A particle in a polyiamond of 34 triangles

·· ▼A ▲B ·· ·· ·· ·· ·· ··
·· ▲C ▼D ▲E ▼F ▲G ·· ·· ··
·· ·· ▲H ▼I ▲J ▼K ·· ·· ··
·· ▲L ▼M ▲N ▼O ▲P ▼Q ▲R ▼S
·· ·· ▲T ▼U ▲V ▼W ▲X ▼Y ··
·· ▲Z ▼a ▲b ▼c ▲d ▼e ▲f ··
▲g ▼h ·· ·· ·· ·· ·· ·· ··

These equilateral triangles of side 1 are joined along their common edges. Bound the lowest eigenvalue λ₁ of the continuum −∇² with hard walls. Which corners limit the accuracy?

Bounds are rounded outwards (lower ones down, upper ones up), and the tabulated levels μ are rounded down. Gaps come from the printed bounds.

The area is 17√3/2, so Faber–Krahn gives λ₁ ≥ 1.234. Along the three lattice directions, chord lengths ℓ are at most (6, 6, 4) in O; (6, 4, 4) in N; (6, 4, 3) in P, U and e. Each chord costs at least π²/ℓ², |∇ψ|² is 2/3 of the three squared derivatives' sum, and no triangle, listed or not, has a smaller Σ1/ℓ² than the first, so λ₁ ≥ (2π²/3)(1/36 + 1/36 + 1/16) ≥ 0.7767.

Crouzeix–Raviart functions are linear on each triangle and match only at edge midpoints. Their lowest level μ obeys μu = 16u − 4s, where s sums u over the other edges of an edge's two triangles. By Collatz–Wielandt, the largest s/u for any positive u on the 39 inner edges bounds μ from below:

edge | u | s | s/u ≤
AB | 3 | 10 | 3.334
BD | 10 | 3 + 9 + 22 = 34 | 3.400
CD | 9 | 10 + 22 = 32 | 3.556
DE | 22 | 10 + 9 + 20 + 38 = 77 | 3.500
EF | 20 | 22 + 38 + 10 = 70 | 3.500
EI | 38 | 22 + 20 + 37 + 54 = 133 | 3.500
FG | 10 | 20 + 15 = 35 | 3.500
GK | 15 | 10 + 41 = 51 | 3.400
HI | 37 | 38 + 38 + 54 = 130 | 3.514
HM | 38 | 37 + 30 + 68 = 135 | 3.553
IJ | 54 | 38 + 37 + 41 + 76 = 192 | 3.556
JK | 41 | 15 + 54 + 76 = 145 | 3.537
JO | 76 | 54 + 41 + 88 + 86 = 269 | 3.540
LM | 30 | 38 + 68 = 106 | 3.534
MN | 68 | 38 + 30 + 88 + 83 = 239 | 3.515
NO | 88 | 76 + 68 + 83 + 86 = 313 | 3.557
NU | 83 | 68 + 88 + 55 + 84 = 295 | 3.555
OP | 86 | 76 + 88 + 56 + 86 = 306 | 3.559
PQ | 56 | 86 + 86 + 27 = 199 | 3.554
PW | 86 | 86 + 56 + 89 + 75 = 306 | 3.559
QR | 27 | 56 + 15 + 24 = 95 | 3.519
RS | 15 | 27 + 24 = 51 | 3.400
RY | 24 | 27 + 15 + 42 = 84 | 3.500
TU | 55 | 83 + 27 + 84 = 194 | 3.528
Ta | 27 | 55 + 16 + 23 = 94 | 3.482
UV | 84 | 83 + 55 + 89 + 71 = 298 | 3.548
VW | 89 | 86 + 84 + 71 + 75 = 316 | 3.551
Vc | 71 | 84 + 89 + 38 + 40 = 251 | 3.536
WX | 75 | 86 + 89 + 42 + 49 = 266 | 3.547
XY | 42 | 24 + 75 + 49 = 148 | 3.524
Xe | 49 | 75 + 42 + 32 + 23 = 172 | 3.511
Za | 16 | 27 + 6 + 23 = 56 | 3.500
Zh | 6 | 16 + 2 = 18 | 3.000
ab | 23 | 27 + 16 + 38 = 81 | 3.522
bc | 38 | 71 + 23 + 40 = 134 | 3.527
cd | 40 | 71 + 38 + 32 = 141 | 3.525
de | 32 | 49 + 40 + 23 = 112 | 3.500
ef | 23 | 49 + 32 = 81 | 3.522
gh | 2 | 6 | 3.000

So μ ≥ 16 − 4×153/43 = 76/43, from OP and PW. Liu's bound 1/λ₁ ≤ 1/μ + (0.1893h)² allows for what such functions miss on triangles of side h. With h = 1 it gives λ₁ ≥ 1.662. From above, take a continuous piecewise linear ψ with these values on the lattice with h = 1/2, where dots lie on the wall:

     ·   ·   ·
       ·   0   ·
         ·   0   ·   ·   ·
       ·   0   1   2   2   ·
     ·   ·   ·   4   4   2   ·
           ·   5   7   5   ·
         ·   5  10  10   ·   ·   ·   ·   ·
       ·   3   9  15  14  10   6   2   ·
     ·   ·   ·  14  19  18  13   6   ·
           ·  10  18  20  16   9   ·
         ·   6  12  16  15  10   ·
       ·   2   6   8   9   7   3   ·
     ·   0   ·   ·   ·   ·   ·   ·   ·
   ·   0   ·
 ·   ·   ·

With Σψ² = 4271 and Σψψ′ = 10959 over neighbouring pairs, λ₁ ≤ 32(12813 − 10959)/(12813 + 10959) ≤ 2.496. On finer meshes, the same two methods give:

h | edges | μ | lower | upper | gap/upper | time
1/2 | 180 | 2.0819 | 2.043 | 2.485 | 18% | 10 ms
1/4 | 768 | 2.181 | 2.170 | 2.333 | 7.0% | 30 ms
1/8 | 3168 | 2.221 | 2.218 | 2.281 | 2.8% | 70 ms
1/16 | 12864 | 2.237 | 2.236 | 2.263 | 1.2% | 0.6 s (also bounding λ₂ to λ₅)

The finest mesh also proves λ₂ ≥ ρ = 3.97. For a normalized trial state u of energy Λ < ρ and a field σ with div σ = −Λu, let η² = ∫|σ − ∇u|². Lehmann–Goerisch gives 1/λ₁ ≤ 1/Λ + ρη²/(Λ²(ρ − Λ)).

degree | triangles | η² | lower | upper Λ | gap/upper | time
2 | 136 | 0.046 | 2.17 | 2.282 | 4.9% | 10 ms
4 | 136 | 0.012 | 2.229 | 2.257 | 1.2% | 20 ms
2 | 276, graded | 0.0064 | 2.240 | 2.255 | 0.67% | 20 ms
4 | 416, graded | 5.7×10⁻⁵ | 2.24923 | 2.24937 | 0.0062% | 50 ms

At a corner of angle θ, ψ grows as r to the power 180°/θ. With degree 4 and no grading, the small triangles that touch singular corners hold these shares of η²:

corner shared by | angle | exponent | share
JKOPQ | 300° | 3/5 | 49.1%
LMNTU | 300° | 3/5 | 41.9%
CDEHI | 300° | 3/5 | 4.4%
XYef | 240° | 3/4 | 3.5%
Zabh | 240° | 3/4 | 0.5%
BDEF | 240° | 3/4 | 0.2%
the other five together | – | – | <0.1%

The rest of the mesh holds 0.4%.